Bounds on BeHe₂⁶⁺ (line, R = 0.6 bohr) carried over from other molecules

Two electrons move in the continuum around fixed nuclei: Be, He(1) and He(2) lie on a line in that order, with spacing R, where R = 0.6. In atomic units Ĥ = h₁ + h₂ + 1/r₁₂, with h = −∇²/2 − 4/r_Be − 2/r_He(1) − 2/r_He(2). Energies omit the nuclear repulsion, 4/0.6 + 8/0.6 + 8/1.2 ≈ 26.667. The point group is C∞v, of whose rotations about the z axis only multiples of 45° are used to sort the states. How well do certified results for other charges and sizes bound the energy E of its lowest singlet and triplet, with no new integral?

Bounds are rounded outwards (lower ones down, upper ones up), with L/κ and its weighted sum rounded down. Percentages come from the printed numbers.

Let another molecule have the certified lower bound L, and fit on some of these centres when enlarged κ times. Scaling gives κT − ΣZ/r + 1/r₁₂ ≥ L/κ with its charges Z, where T is the kinetic energy. From a library of solved molecules of comparable charge and size, a linear program picks some, with weights w that use no more repulsion than Ĥ has (Σw ≤ 1), and leave a share t = 1 − Σwκ ≥ 0 of T. If charges totalling z are still missing, they and tT are bounded like a hydrogenic atom, which costs z²/t for singlets and 5z²/(8t) for triplets. Then E is at least Σ wL/κ less that cost. Each row names a molecule, its charges and the centres that it is put on, and κ is the first two centres' distance here over that in the molecule (rounded up if irrational).

singlets of diatomics | L | κ | Z at Be | Z at He(1) | Z at He(2) | L/κ | w
Li₂⁴⁺ (3, 3) on Be, He(1) | −16.541 | 0.6/0.8 = 0.75 | 3 | 3 | 0 | −22.055 | 2/3
C₂¹⁰⁺ (6, 6) on Be, He(2) | −50.861 | 1.2/0.8 = 1.5 | 6 | 0 | 6 | −33.908 | 1/3
weighted sum |  | 1 | 4 | 2 | 2 | −26.0060 | 1

No charge is missing, so E ≥ −26.0060.

singlets of up to three centres | L | κ | Z at Be | Z at He(1) | Z at He(2) | L/κ | w
BeLiH⁶⁺ (4, 1, 3) on Be, He(1), He(2) | −22.625 | 0.6/0.6 = 1 | 4 | 1 | 3 | −22.625 | 0.5
BeLiH⁶⁺ (4, 3, 1) on Be, He(1), He(2) | −26.946 | 0.6/0.6 = 1 | 4 | 3 | 1 | −26.946 | 0.5
weighted sum |  | 1 | 4 | 2 | 2 | −24.7855 | 1

No charge is missing, so E ≥ −24.7855. From above, the library's best singlet trial function for this shape, that of BeHeH⁵⁺ (4, 2, 1) on Be, He(1), He(2), with κ = 1, has T ≤ 13.941, 1/r₁₂ ≤ 2.179 and Σ1/r ≥ 7.152 at Be, 4.040 at He(1) and 1.937 at He(2), so E ≤ 13.941 + (2.179 − 4·7.152 − 2·4.040 − 2·1.937) ≤ −24.442.

triplets of diatomics | L | κ | Z at Be | Z at He(1) | Z at He(2) | L/κ | w
Li₂⁴⁺ (3, 3) on Be, He(1) | −14.232 | 0.6/0.8 = 0.75 | 3 | 3 | 0 | −18.976 | 2/3
C₂¹⁰⁺ (6, 6) on Be, He(2) | −49.728 | 1.2/0.8 = 1.5 | 6 | 0 | 6 | −33.152 | 1/3
weighted sum |  | 1 | 4 | 2 | 2 | −23.7014 | 1

No charge is missing, so E ≥ −23.7014.

triplets of up to three centres | L | κ | Z at Be | Z at He(1) | Z at He(2) | L/κ | w
LiHeH⁴⁺ (3, 1, 2) on Be, He(1), He(2) | −11.522 | 0.6/0.8 = 0.75 | 3 | 1 | 2 | −15.363 | 2/9
LiHe₂⁵⁺ (3, 2, 2) on Be, He(1), He(2) | −13.246 | 0.6/1 = 0.6 | 3 | 2 | 2 | −22.077 | 1/6
BeLiHe⁷⁺ (4, 3, 2) on Be, He(1), He(2) | −27.488 | 0.6/0.5 = 1.2 | 4 | 3 | 2 | −22.907 | 2/9
BHe₂⁷⁺ (5, 2, 2) on Be, He(1), He(2) | −28.621 | 0.6/0.5 = 1.2 | 5 | 2 | 2 | −23.851 | 7/18
weighted sum |  | 1 | 4 | 2 | 2 | −21.4594 | 1

No charge is missing, so E ≥ −21.4594. From above, the library's best triplet trial function for this shape, that of BHe₂⁷⁺ (5, 2, 2) on Be, He(1), He(2), with κ = 1.2, has T ≤ 19.769, 1/r₁₂ ≤ 1.315 and Σ1/r ≥ 6.604 at Be, 4.818 at He(1) and 3.522 at He(2), so E ≤ 19.769/1.2² + (1.315 − 4·6.604 − 2·4.818 − 2·3.522)/1.2 ≤ −21.089.

Solving this system directly shows the losses. In brackets is each bound's distance from the direct upper bound, relative to the ionization energy (the ion's ground energy, from a separate trial function, less this level's upper bound: −13.376 + 24.515 = 11.139 for ¹Σ⁺, −13.376 + 21.165 = 7.789 for ³Σ⁺):

spin | direct enclosure | direct, without electron repulsion | carried lower bounds | carried upper bound
singlet | [−24.5158794, −24.5158310] | −26.776 (20%) | −26.0060 (13%), −24.7855 (2.4%) | −24.442 (0.66%)
triplet | [−21.166014, −21.165903] | −22.308 (15%) | −23.7014 (33%), −21.4594 (3.8%) | −21.089 (0.99%)

The carried bounds alone put the triplet at least 2.9826 above the singlet.